A one-dimensional cluster A₂B₂ with contact forces

The real line holds two bosons A of mass 1 and two bosons B of mass 4. H = Σpᵢ²/2mᵢ + Σgᵢⱼδ(xᵢ − xⱼ) over six pairs (ħ = 1), where g(AA) = 0, g(AB) = −1 and g(BB) = −4. Is A₂B₂ stable, and where is the bottom E of its spectrum?

Decimal bounds, including those on the margin of stability, are rounded outwards (lower ones down, upper ones up). Percentages come from the printed bounds.

A pair of reduced mass μ has the cusp exp(−κ|x|), with κ = −μg: κ(AA) = 0 × 1/2 = 0, κ(AB) = 1 × 4/5 = 4/5 and κ(BB) = 4 × 2 = 8. So AB is bound at −½ × 4/5 × 1 = −2/5 and B₂ is bound at −½ × 8 × 4 = −16.

Hall–Post: the internal kinetic energy is the sum of the pairs' relative ones with weights (mᵢ + mⱼ)/10, and each weight divides that pair's energy. That gives E ≥ −4 × (2/5)/(1/2) − 16/(4/5) = −116/5 = −23.2000.

Barta: E is at least the least Hψ/ψ of any positive ψ. The product ψ of the six cusps cancels every δ, and decays in each gap at the rate a = Σκ of the pairs spanning it. With vᵢ = −∂ᵢ ln ψ/mᵢ, the four orderings up to reflection have
ordering | a | v | Hψ/ψ = −Σ½mv² | probability
AABB | 8/5, 16/5, 48/5 | −8/5, −8/5, −8/5, 12/5 | −32/25 − 32/25 − 128/25 − 288/25 = −96/5 | 36/85
ABAB | 8/5, 48/5, 48/5 | −8/5, −2, 0, 12/5 | −32/25 − 8 − 288/25 = −104/5 | 12/85
ABBA | 8/5, 48/5, 8/5 | −8/5, −2, 2, 8/5 | −32/25 − 8 − 8 − 32/25 = −464/25 | 36/85
BAAB | 48/5, 48/5, 48/5 | −12/5, 0, 0, 12/5 | −288/25 − 288/25 = −576/25 | 1/85
The least value, in BAAB, proves E ≥ −576/25 = −23.0400. The probabilities go as 1/Πa, halved for ABBA and BAAB with no separate mirror image, and averaging gives E ≤ −96/5 = −19.2000.

The v need not be a gradient. Squaring ∂ᵢ + mᵢvᵢ proves E ≥ −max Σ½mv² whenever the separation speeds of two neighbours, before and after their exchange, add up to at least −2g: 0 for AA, 2 for AB and 8 for BB. The optimum rounds to this, with v reversed and negated in mirror images.
ordering | v | Σ½mv²
AABB | −1.61, −1.61, −1.6, 2.4 | 19.2321
ABAB | −1.7, −1.89, 0.1, 2.3 | 19.1742
ABBA | −1.8, −2, 2, 1.8 | 19.24
BAAB | −2.19, 0, 0, 2.19 | 19.1844
In AABB, for instance, AA has 2 × 0 = 0, AB has 0.01 + 1.99 = 2 with ABAB and BB has 2 × 4 = 8. Hence E ≥ −19.24.

For an upper bound, let the rate in a gap depend freely on the two groups that it separates: a = 1.7 for A–AB₂, 9.6 for B–A₂B, 3.3 for A₂–B₂ and 9.7 for AB–AB.
ordering | probability | v | Σ½mv² | contacts Σga
AABB | 0.4290 | −1.7, −1.6, −1.575, 2.4 | 19.21 | −3.3 − 38.4 = −41.7
ABAB | 0.1460 | −1.7, −2, 0.1, 2.4 | 20.97 | −1.7 − 9.7 − 9.6 = −21
ABBA | 0.4121 | −1.7, −2, 2, 1.7 | 18.89 | −1.7 − 38.8 − 1.7 = −42.2
BAAB | 0.0129 | −2.4, −0.1, 0.1, 2.4 | 23.05 | −9.6 − 9.6 = −19.2
The unrounded entries give E ≤ −19.2110, and sums of 3, 8 and 24 such functions, with identical particles told apart and then symmetrized, give −19.2131, −19.2157 and −19.2165 (0.52 s).

Against E ≤ −19.2165, relative gaps are 21% for Hall–Post, 20% for Barta and 0.048% for the unrounded v, whose bound is −19.2257 (7 ms). Uncertified, the optimum's multipliers (and the trial state) give probability 0.442 (0.435) to AABB, 0.391 (0.403) to ABBA and 0.153 (0.149) to ABAB, the trial state's three likeliest orderings, while ⟨δ⟩ is 0.84 (0.86) for AA, 1.54 (1.54) for AB and 8.07 (8.07) for BB.

The same bound on the fragments gives thresholds of at least −17.6077 for A + AB₂, −16 for A₂ + B₂, at least −0.8082 for B + A₂B and −4/5 for AB + AB. So A₂B₂ is stable, by at least 1.6088, or about 8.4% of |E|.